A one-dimensional mixture of two Bose gases with contact repulsion

Spinless particles fill an infinite line, with ħ = 1, total density 1 and pair potentials λc δ(x − x′). We bound the ground-state energy per particle, E, at λ = 0.05, 0.1, 0.5 and 10.

Species | Density | Mass | c with A | c with B
A (boson) | 0.9 | 1 | 5 | 2
B (boson) | 0.1 | 1 | 2 | 4

Bounds on E and e(γ) are rounded outwards (lower ones down, upper ones up). Gaps come from the printed numbers.

A Lieb–Liniger gas of density n, inverse mass μ and coupling g has the energy density μn³e(γ)/2, with γ = g/(μn). Here e rises from γ at weak coupling to π²/3, and is enclosed from its integral equation, at the unrounded γ. The lowest state of any symmetry is bosonic, so this is a lower bound for any set of species that share μ and g. Split H into such pieces, where the μ's of those that hold a species add to at most its 1/mass, and the g's of those that hold a pair to at most its λc. The pieces' energies add to a lower bound.

λ | Piece | n | μ | g | γ | e(γ) ≥ | Energy
0.05 | AB | 1 | 0.44 | 0.1 | 0.227 | 0.1846 | 0.040612
0.05 | A | 0.9 | 0.56 | 0.15 | 0.298 | 0.2344 | 0.047846
0.05 | B | 0.1 | 0.56 | 0.1 | 1.79 | 0.9733 | 0.000273
So E ≥ 0.08873.
0.1 | AB | 1 | 0.43 | 0.2 | 0.465 | 0.34437 | 0.074040
0.1 | A | 0.9 | 0.57 | 0.3 | 0.585 | 0.41688 | 0.086613
0.1 | B | 0.1 | 0.57 | 0.2 | 3.51 | 1.4773 | 0.000421
So E ≥ 0.16107.
0.5 | AB | 1 | 0.45 | 1 | 2.22 | 1.1249 | 0.25310
0.5 | A | 0.9 | 0.55 | 1.5 | 3.03 | 1.3599 | 0.27263
0.5 | B | 0.1 | 0.55 | 1 | 18.2 | 2.6767 | 0.00074
So E ≥ 0.5264.
10 | AB | 1 | 0.9 | 20 | 22.2 | 2.773 | 1.2479
10 | A | 0.9 | 0.1 | 30 | 333 | 3.250 | 0.1185
10 | B | 0.1 | 0.1 | 20 | 2000 | 3.283 | 0.0002
So E ≥ 1.366.

From above, a group of species shares one Lieb–Liniger wavefunction, with μ averaged over its particles and g over its pairs. Groups that overlap are independent, and add the mean field λc n n′ for each two of their species.

λ | Group | n | μ | g | γ | e(γ) ≤ | Energy
0.05 | A | 0.9 | 1 | 0.25 | 0.278 | 0.22063 | 0.080420
0.05 | B | 0.1 | 1 | 0.2 | 2.00 | 1.0504 | 0.000525
Mean field adds 0.009000, so E ≤ 0.08995.
0.1 | A | 0.9 | 1 | 0.5 | 0.556 | 0.3996 | 0.145654
0.1 | B | 0.1 | 1 | 0.4 | 4.00 | 1.585 | 0.000793
Mean field adds 0.018000, so E ≤ 0.16445.
0.5 | A | 0.9 | 1 | 2.5 | 2.78 | 1.2922 | 0.47101
0.5 | B | 0.1 | 1 | 2 | 20.0 | 2.7243 | 0.00136
Mean field adds 0.09000, so E ≤ 0.5624.
10 | AB | 1 | 1 | 44.5 | 44.5 | 3.014 | 1.5070
So E ≤ 1.507.

Method | λ = 0.05 | λ = 0.1 | λ = 0.5 | λ = 10
E ≥, pieces of one species (0.02 s per λ) | 0.08093 | 0.14643 | 0.4723 | 1.119
E ≥, pieces of up to two species (0.03 s) | 0.08873 | 0.16107 | 0.5264 | 1.366
E ≤, all independent | 0.08995 | 0.16445 | 0.5624 | 2.920
E ≤, one group | 0.09058 | 0.16587 | 0.5630 | 1.507
E ≤, all apart | 0.09859 | 0.17969 | 0.5975 | 1.519
E ≤, best grouping | 0.08995 | 0.16445 | 0.5624 | 1.507
best gap/upper bound | 1.4% | 2.1% | 6.4% | 9.4%